Torsional levels of 2-vinylthiazole

Let φ be the S–C–C–C dihedral angle of 2-vinylthiazole (SMILES C=Cc1nccs1). In cm⁻¹, on 2π-periodic functions,

H = −(d/dφ)F(d/dφ) + V, F = 1.46 + 0.11 cos 2φ,
V = 863 − 109 cos φ − 899 cos 2φ + 79 cos 3φ + 66 cos 4φ.

V was fitted to MP2/def2-TZVP energies along a relaxed scan (rms error 6 cm⁻¹), and F to the inverse reduced moment of inertia; the rounded numbers define H. Let E₀ < E₁ < … be the levels whose states are even in φ. Bound the ground level E₀ and the spacings above it, and find what they prove about the shape of 2-vinylthiazole. All claims are about this model, not about experiment.

Bounds, including derived ones, the tabulated min U and any figure marked "at least", are rounded outwards (lower ones down, upper ones up). Percentages come from the printed numbers.

Between 0° and 180°, V peaks at 94° (1840.8). The well at 0° has V = 0.000 and V″ = 1938.00, so its harmonic quantum is √(2·1.57000·1938.00) = 78.008 and its harmonic ground level 39.004. The well at 180° has V = 60.000 and V″ = 3142.00, so its harmonic quantum is √(2·1.57000·3142.00) = 99.327 and its harmonic ground level 109.664.

For any S(φ), Barta's inequality with exp S gives E₀ ≥ min U, where U = V − (FS′)′ − FS′². A cosine series S makes U a polynomial in cos φ, whose minimum is checked by Sturm's theorem.

S = 19 cos φ gives U ≈ 609.40 − 82.30 cos φ − 655.32 cos 2φ + 82.14 cos 3φ + 75.93 cos 4φ, with the minima 29.83 at 0° and 30.17 at 180°.

S = 19.2 cos φ + 1.4 cos 2φ gives a U with the minima 38.441 at 8° and 38.648 at 180°.

S = 28.9225 cos φ + 1.470477 cos 2φ − 1.09047 cos 3φ gives a U with the minima 39.23458 at 0°, 39.23462 at 14° and 39.23461 at 180°.

cosines in S | best min U found | distance to the upper bound 39.237223, relative to the zero-point energy 39.2 | time
1 | 29.8 | 24% | 70 ms
2 | 38.44 | 2.0% | 90 ms
3 | 39.2345 | 0.0069% | 200 ms
4 | 39.23705 | 0.00044% | 300 ms

Excited levels need another argument. Keep cos mφ for m ≤ M. Within the omitted waves H ≥ 1.35m², and only the first 4 of them couple back, so a finite matrix bounds every level from below. That floor passes E₁ only from m ≈ √(109.4/1.35) = 9.0. The upper ends are Ritz values, and the results after this table use M = 30.

M | E₀ | E₁ | time
6 | [−172, 58] | [−138, 142] | 9 ms
12 | [−10, 40] | [36, 111] | 10 ms
18 | [39.23701, 39.23729] | [109.361, 109.375] | 20 ms
24 | [39.237222, 39.237223] | [109.371917, 109.371920] | 20 ms
30 | [39.237222, 39.237223] | [109.371918, 109.371919] | 30 ms

In this table Barta's bound with 4 cosines is passed at M = 24. The lowest harmonic level, 39.004, is too low by at least 0.23.

With E₁ in [109.371918, 109.371919], the spacing E₁ − E₀ is 70.134 to 70.135. The same truncation works in the other sector, where the bounds are subtracted before rounding. Among sin mφ, the lowest level is 79.275 to 79.276 above E₀. E₀ is about 1801.6 below the lowest peak, at 94°.

Which levels belong to the well at 180°? A Ritz vector's residual, over the certified distance to the neighbouring levels, bounds the error in any probability (Davis–Kahan), here by 3×10⁻⁶. The weights from 94° to 180°, with its symmetric images, are:

level | energy | weight
E₀ | [39.237222, 39.237223] | ≤ 0.001
E₁ | [109.371918, 109.371919] | ≥ 0.999

So E₁ is the first of these levels to lie mostly in that range, and it is below the well's rim, 1840.8. That conformer of 2-vinylthiazole is 70.134 to 70.135 cm⁻¹ above the ground level. Against the well at 0°, the minima alone would say 60.00, and the harmonic levels 70.66.

Gaps and ratios use the printed bounds unless stated. Intermediate decimals and uncertified values are each rounded from full precision.